A one-dimensional cluster A₂B₂C with contact forces

The real line holds two bosons A of mass 1, two bosons B of mass 1 and one particle C of mass 1. H = Σpᵢ²/2mᵢ + Σgᵢⱼδ(xᵢ − xⱼ) over ten pairs (ħ = 1), where g(AA) = −4, g(AB) = −2, g(AC) = −1, g(BB) = 0 and g(BC) = −3. Is A₂B₂C stable, and where is the bottom E of its spectrum?

Decimal bounds, including those on the margin of stability, are rounded outwards (lower ones down, upper ones up). Percentages come from the printed bounds.

A pair of reduced mass μ has the cusp exp(−κ|x|), with κ = −μg: κ(AA) = 4 × 1/2 = 2, κ(AB) = 2 × 1/2 = 1, κ(AC) = 1 × 1/2 = 1/2, κ(BB) = 0 × 1/2 = 0 and κ(BC) = 3 × 1/2 = 3/2. So A₂ is bound at −½ × 2 × 4 = −4, AB is bound at −½ × 1 × 2 = −1, AC is bound at −½ × 1/2 × 1 = −1/4 and BC is bound at −½ × 3/2 × 3 = −9/4.

Hall–Post: the internal kinetic energy is the sum of the pairs' relative ones with weights (mᵢ + mⱼ)/5, and each weight divides that pair's energy. That gives E ≥ −4/(2/5) − 4 × 1/(2/5) − 2 × (1/4)/(2/5) − 2 × (9/4)/(2/5) = −65/2 = −32.5000.

Barta: E is at least the least Hψ/ψ of any positive ψ. The product ψ of the ten cusps cancels every δ, and decays in each gap at the rate a = Σκ of the pairs spanning it. With vᵢ = −∂ᵢ ln ψ/mᵢ, the 16 orderings up to reflection have
ordering | a | v | Hψ/ψ = −Σ½mv² | probability, rounded to sum to 1
AABBC | 9/2, 5, 9/2, 4 | −9/2, −1/2, 1/2, 1/2, 4 | −37/2 | 0.0861
AABCB | 9/2, 5, 9/2, 7/2 | −9/2, −1/2, 1/2, 1, 7/2 | −17 | 0.0984
AACBB | 9/2, 5, 7, 7/2 | −9/2, −1/2, −2, 7/2, 7/2 | −49/2 | 0.0633
ABABC | 9/2, 6, 9/2, 4 | −9/2, −3/2, 3/2, 1/2, 4 | −41/2 | 0.0718
ABACB | 9/2, 6, 9/2, 7/2 | −9/2, −3/2, 3/2, 1, 7/2 | −19 | 0.0820
ABBAC | 9/2, 6, 15/2, 4 | −9/2, −3/2, −3/2, 7/2, 4 | −53/2 | 0.0431
ABBCA | 9/2, 6, 15/2, 9/2 | −9/2, −3/2, −3/2, 3, 9/2 | −27 | 0.0383
ABCAB | 9/2, 6, 6, 7/2 | −9/2, −3/2, 0, 5/2, 7/2 | −41/2 | 0.0615
ABCBA | 9/2, 6, 6, 9/2 | −9/2, −3/2, 0, 3/2, 9/2 | −45/2 | 0.0239
ACABB | 9/2, 15/2, 7, 7/2 | −9/2, −3, 1/2, 7/2, 7/2 | −27 | 0.0422
ACBAB | 9/2, 15/2, 6, 7/2 | −9/2, −3, 3/2, 5/2, 7/2 | −25 | 0.0492
BAABC | 7/2, 6, 9/2, 4 | −7/2, −5/2, 3/2, 1/2, 4 | −37/2 | 0.0923
BAACB | 7/2, 6, 9/2, 7/2 | −7/2, −5/2, 3/2, 1, 7/2 | −17 | 0.1055
BABAC | 7/2, 6, 15/2, 4 | −7/2, −5/2, −3/2, 7/2, 4 | −49/2 | 0.0554
BACAB | 7/2, 6, 6, 7/2 | −7/2, −5/2, 0, 5/2, 7/2 | −37/2 | 0.0395
BBAAC | 7/2, 7, 15/2, 4 | −7/2, −7/2, −1/2, 7/2, 4 | −53/2 | 0.0475
The least value, in ABBCA and ACABB, proves E ≥ −27. The probabilities go as 1/Πa, halved for ABCBA and BACAB with no separate mirror image, and averaging with their unrounded values gives E ≤ −1683/80 = −21.0375.

The v need not be a gradient. Squaring ∂ᵢ + mᵢvᵢ proves E ≥ −max Σ½mv² whenever the separation speeds of two neighbours, before and after their exchange, add up to at least −2g: 8 for AA, 4 for AB, 2 for AC, 0 for BB and 6 for BC. The optimum rounds to this, with v reversed and negated in mirror images.
ordering | v | Σ½mv²
AABBC | −4.79, −0.79, 0.65, 0.65, 4.28 | 21.3658
AABCB | −4.85, −0.85, 0.12, 1.61, 3.98 | 21.34595
AACBB | −4.52, −0.52, −1.32, 3.19, 3.19 | 21.3977
ABABC | −4.55, −1.58, 0.98, 0.95, 4.21 | 21.39295
ABACB | −4.52, −1.87, 1.16, 1.24, 3.98 | 21.32545
ABBAC | −4.21, −1.19, −1.19, 2.84, 3.75 | 21.3422
ABBCA | −4.03, −1.34, −1.34, 2.8, 3.89 | 21.4021
ABCAB | −4.34, −2.02, 0.3, 2.22, 3.85 | 21.37845
ABCBA | −4.23, −1.86, 0, 1.86, 4.23 | 21.3525
ACABB | −4.15, −2.44, 0.36, 3.11, 3.11 | 21.32495
ACBAB | −4.11, −2.69, 0.99, 2.24, 3.55 | 21.3642
BAABC | −3.82, −2.79, 1.21, 1.24, 4.17 | 21.38355
BAACB | −3.97, −2.62, 1.38, 1.06, 4.13 | 21.3551
BABAC | −3.48, −2.5, −0.84, 3.13, 3.71 | 21.3135
BACAB | −4, −2.32, 0, 2.32, 4 | 21.3824
BBAAC | −3.06, −3.06, −0.72, 3.28, 3.57 | 21.37445
In BAACB, for instance, BA has 1.35 + 2.65 = 4 with ABACB, AA has 2 × 4 = 8, AC has −0.32 + 2.32 = 2 with BACAB and CB has 3.07 + 2.93 = 6 with BAABC. Hence E ≥ −21.4021.

For an upper bound, let the rate in a gap depend freely on the two groups that it separates: a = 4.5 for A–AB₂C, 3.7 for B–A₂BC, 4 for C–A₂B₂, 5.3 for A₂–B₂C, 6.1 for AB–ABC, 7.2 for AC–AB₂, 6.7 for B₂–A₂C and 5 for BC–A₂B.
ordering | probability | v | Σ½mv² | contacts Σga
AABBC | 0.0817 | −4.5, −0.8, 0.3, 1, 4 | 18.99 | −18 − 10.6 − 12 = −40.6
AABCB | 0.0883 | −4.5, −0.8, 0.3, 1.3, 3.7 | 18.18 | −18 − 10.6 − 15 − 11.1 = −54.7
AACBB | 0.0659 | −4.5, −0.8, −1.4, 3, 3.7 | 22.77 | −18 − 5.3 − 20.1 = −43.4
ABABC | 0.0710 | −4.5, −1.6, 1.1, 1, 4 | 20.51 | −9 − 12.2 − 10 − 12 = −43.2
ABACB | 0.0768 | −4.5, −1.6, 1.1, 1.3, 3.7 | 19.70 | −9 − 12.2 − 5 − 11.1 = −37.3
ABBAC | 0.0493 | −4.5, −1.6, −1.1, 3.2, 4 | 25.13 | −9 − 14.4 − 4 = −27.4
ABBCA | 0.0438 | −4.5, −1.6, −1.1, 2.7, 4.5 | 25.78 | −9 − 21.6 − 4.5 = −35.1
ABCAB | 0.0629 | −4.5, −1.6, 0, 2.4, 3.7 | 21.13 | −9 − 18.3 − 6.1 − 7.4 = −40.8
ABCBA | 0.0259 | −4.5, −1.6, 0, 1.6, 4.5 | 22.81 | −9 − 18.3 − 18.3 − 9 = −54.6
ACABB | 0.0485 | −4.5, −2.7, 0.5, 3, 3.7 | 25.24 | −4.5 − 7.2 − 13.4 = −25.1
ACBAB | 0.0533 | −4.5, −2.7, 1.1, 2.4, 3.7 | 24.10 | −4.5 − 21.6 − 12.2 − 7.4 = −45.7
BAABC | 0.0863 | −3.7, −2.4, 1.1, 1, 4 | 18.83 | −7.4 − 24.4 − 10 − 12 = −53.8
BAACB | 0.0934 | −3.7, −2.4, 1.1, 1.3, 3.7 | 18.02 | −7.4 − 24.4 − 5 − 11.1 = −47.9
BABAC | 0.0600 | −3.7, −2.4, −1.1, 3.2, 4 | 23.45 | −7.4 − 12.2 − 14.4 − 4 = −38
BACAB | 0.0383 | −3.7, −2.4, 0, 2.4, 3.7 | 19.45 | −7.4 − 6.1 − 6.1 − 7.4 = −27
BBAAC | 0.0546 | −3.7, −3, −0.5, 3.2, 4 | 24.59 | −13.4 − 28.8 − 4 = −46.2
The unrounded entries give E ≤ −21.1888, and sums of 3, 8 and 24 such functions, with identical particles told apart and then symmetrized, give −21.2157, −21.2550 and −21.2719 (3.6 s).

Against E ≤ −21.2719, relative gaps are 53% for Hall–Post, 27% for Barta and 0.43% for the unrounded v, whose bound is −21.3624 (50 ms). Uncertified, the optimum's multipliers (and the trial state) give probability 0.082 (0.087) to BAACB, 0.081 (0.087) to AABCB and 0.082 (0.086) to BAABC, the trial state's three likeliest orderings, while ⟨δ⟩ is 2.58 (2.57) for AA, 1.99 (1.99) for AB, 1.83 (1.83) for AC, 1.52 (1.57) for BB and 2.14 (2.12) for BC.

The same bound on the fragments gives thresholds of at least −12.6253 for B + A₂BC, at least −11.3389 for C + A₂B₂, at least −9.7827 for BC + A₂B, at least −9.1880 for A + AB₂C, at least −8.8231 for A₂ + B₂C, at least −5.3004 for AB + ABC, at least −5.0295 for B₂ + A₂C and at least −2.3936 for AC + AB₂. So A₂B₂C is stable, by at least 8.6466, or about 41% of |E|.